Barta's bound for the XXZ model on a polyhedron of 20 triangles and 2 quadrilaterals

For 14 spins 1/2, H = Σ (−SᵢˣSⱼˣ − SᵢʸSⱼʸ + SᵢᶻSⱼᶻ) over 34 bonds: the path 1–2–…–14, 1–3, 1–6, 1–7, 2–4, 2–5, 2–6, 3–7, 3–9, 4–10, 4–11, 5–11, 5–14, 6–8, 7–9, 8–13, 8–14, 9–13, 10–12, 10–13, 11–14, 12–14. Bound the lowest energy E with total Sᶻ = 0, and the step from E to the lowest energy with Sᶻ = 1.

Bounds are rounded outwards (lower ones down, upper ones up) unless marked “about”. Errors and the step's range come from the printed bounds.

Every exchange element is −1/2, though the graph has odd loops, so E ≥ min Hψ/ψ for any ψ > 0 on the 3432 configurations with 7 spins down. If a counts antiparallel bonds, ψ = 1 has Hψ/ψ = 8.5 − a. As a is at most 24 and averages 34×2×7×7/(14×13) = 238/13, −15.5 ≤ E ≤ −9.807.

Take ψ = tᵃ with t = 1.19. Exchanging an antiparallel bond's spins adds −½t^(the change in a) to the diagonal energy. The worst configuration at each a:
a | configurations | down spins of the worst | Hψ/ψ
24 | 4 | {2,3,5,7,8,10,12} | −3.5 − ½(6t⁻¹ + 12t⁻² + 6t⁻⁴) ≥ −11.755
23 | 80 | {1,4,5,7,8,10,12} | −3 − ½(6 + 4t⁻¹ + 8t⁻² + 2t⁻³ + 3t⁻⁴) ≥ −11.847
22 | 204 | {2,3,6,8,9,11,12} | −2.5 − ½(8 + 6t⁻¹ + 8t⁻²) ≥ −11.846
21 | 344 | {2,5,7…11} | −2 − ½(2t² + 3t + 6 + t⁻¹ + 7t⁻² + 2t⁻⁴) ≥ −11.592
20 | 604 | {2,4,6,7,8,10,12} | −1.5 − ½(2t² + 2t + 12 + 4t⁻¹) ≥ −11.787
19 | 504 | {3,5,6,7,9,10,11} | −1 − ½(t⁴ + 5t² + 3t + 4 + 2t⁻¹ + 4t⁻²) ≥ −11.581
18 | 492 | {1,4,5,7,9,10,11} | −0.5 − ½(2t⁴ + 2t³ + 5t² + 4 + 2t⁻¹ + 2t⁻² + t⁻³) ≥ −11.574
17 | 424 | {4,5,6,7,9,10,11} | −½(3t⁴ + 2t³ + 4t² + 2t + 6) ≥ −11.716
16 | 336 | {1,4,5,6,7,10,11} | 0.5 − ½(4t⁴ + t³ + 4t² + 2t + 4 + t⁻¹) ≥ −10.796
15 | 184 | {3,4,5,7,9,10,11} | 1 − ½(5t⁴ + 3t³ + 5t² + t + 1) ≥ −11.177
14 | 124 | {1,3,4,7,9,10,11} | 1.5 − ½(8t⁴ + 2t³ + 2t² + 2t) ≥ −10.813
13 | 48 | {2,3,4,5,9,10,11} | 2 − ½(7t⁴ + 4t³ + 2t²) ≥ −9.806
12 | 68 | {1,2,4,5,6,10,11} | 2.5 − ½(2t⁶ + 6t⁴ + 2t³ + 2t) ≥ −9.231
10 | 12 | {1…6,11} | 3.5 − ½(4t⁶ + 2t³ + 4t²) ≥ −6.697
8 | 4 | {1…7} | 4.5 − ½(4t⁶ + 4t⁴) ≥ −5.191
So E ≥ −11.847. Raising t worsens the row a = 20, and lowering it a = 23. Numerically, those values of a hold 22% and 11% of the true state's weight.

For comparison, H is half the sum of the stars of 4 and 5 bonds around every site, with the minima −(4 + 2)/4 and −(5 + 2)/4, so E ≥ ½(−2×1.5 − 12×1.75) = −12.

The eigenvector certifies −11.09434 ≤ E ≤ −11.09433. Barta's and Rayleigh's bounds, each optimized, with parameters counted after symmetry and errors relative to that upper end:
  tᵃ (1 parameter): −11.813 (6.5%) and −11.028 (0.60%)
  a factor per bond (6 parameters): −11.744 (5.9%) and −11.039 (0.50%)
  + pairs at distance 2 (15 parameters): −11.413 (2.9%) and −11.0891 (0.047%)
  + all pairs (17 parameters): −11.399 (2.7%) and −11.0896 (0.043%)
Rayleigh's best t is about 1.251, and at its unrounded value Barta's bound is about −13.1.

With 6 spins down, such functions give [−11.012, −10.678]. So by them alone the step lies between −11.012 + 11.0896 = 0.0776 and −10.678 + 11.399 = 0.721. That sector's eigenvector certifies [−10.68318, −10.68317], and the two eigenvectors narrow the difference to [0.41115, 0.41117].